Ground state of 4 particles with the Coulomb repulsion 1/r on a sphere under gravity

4 identical classical particles lie on the sphere ρ² + z² = 1, each with the energy U = 2(1 + z) (ρ is the distance from the z axis). Each of the 6 pairs adds v = 1/r, with r the straight-line distance. Enclose the lowest energy E₀ over all configurations.

Bounds are rounded outwards (lower ones down, upper ones up). Gaps come from the printed bounds.

The tangent in r² at r = 1.63 gives v ≥ 0.92024 − 0.11546r² (rounded outwards). All points lie in a ball of squared radius 1, so Σ_pairs r² ≤ 16, while U ≥ 0, and E₀ ≥ 3.67.

The best of 600 numerical descents (point group D4h), with its particles grouped by place on the meridian, and with distances and energies from the unrounded positions:
particles | ρ | z | azimuths φ (°) | nearest r | ΣU | Σv within
4 | 0.699 | −0.715 | 0 90 180 270 | 0.989 | 2.28182 | 5.47421
The total, verified and rounded up, gives E₀ ≤ 7.75603.

Let K(x, x′) = Σ_m K_m(s, s′) cos m(φ − φ′), s being the place on the meridian. If each K_m is a positive semidefinite form in a few functions of s, then Σ_ij K, with i = j included, is a sum of squares. Subtracting it and sharing the one-body terms among the pairs gives E₀ ≥ 6 min [v − 2K(x, x′) + W(x) + W(x′)] with W = [U − K(x, x)]/3. With functions adapted to the trial configuration above, a semidefinite program picks K at sampled positions, and the minimum is then bounded rigorously on small cells that cover all positions. Its dual, the relaxed optimum, is a pair distribution that no configuration need have. The table gives its (uncertified) particle count and mean z. Gaps are relative to 4a|v′(a)| = 4.04, with a = 0.989 the median nearest distance.
functions for m = 0, 1, … | relaxed optimum | lower bound | gap | seconds
3 1 | 4 at −0.72 | 7.534 | 5.5% | 3.9
3 2 | 4 at −0.72 | 7.534 | 5.5% | 3.5
5 3 2 | 4 at −0.72 | 7.75564 | 0.0097% | 4.2

A harmonic costs nothing on a thin ring where its own sum vanishes. On the trial's largest row, the unrounded angles give Σ_ij cos m(φ − φ′) = 0 for m = 1 to 2. Most of the best kernel's gap of 0.00039 is lost in passing from sampled positions to whole cells.

In all, 7.75564 ≤ E₀ ≤ 7.75603, a gap of 0.0097% against the tangent's 101%.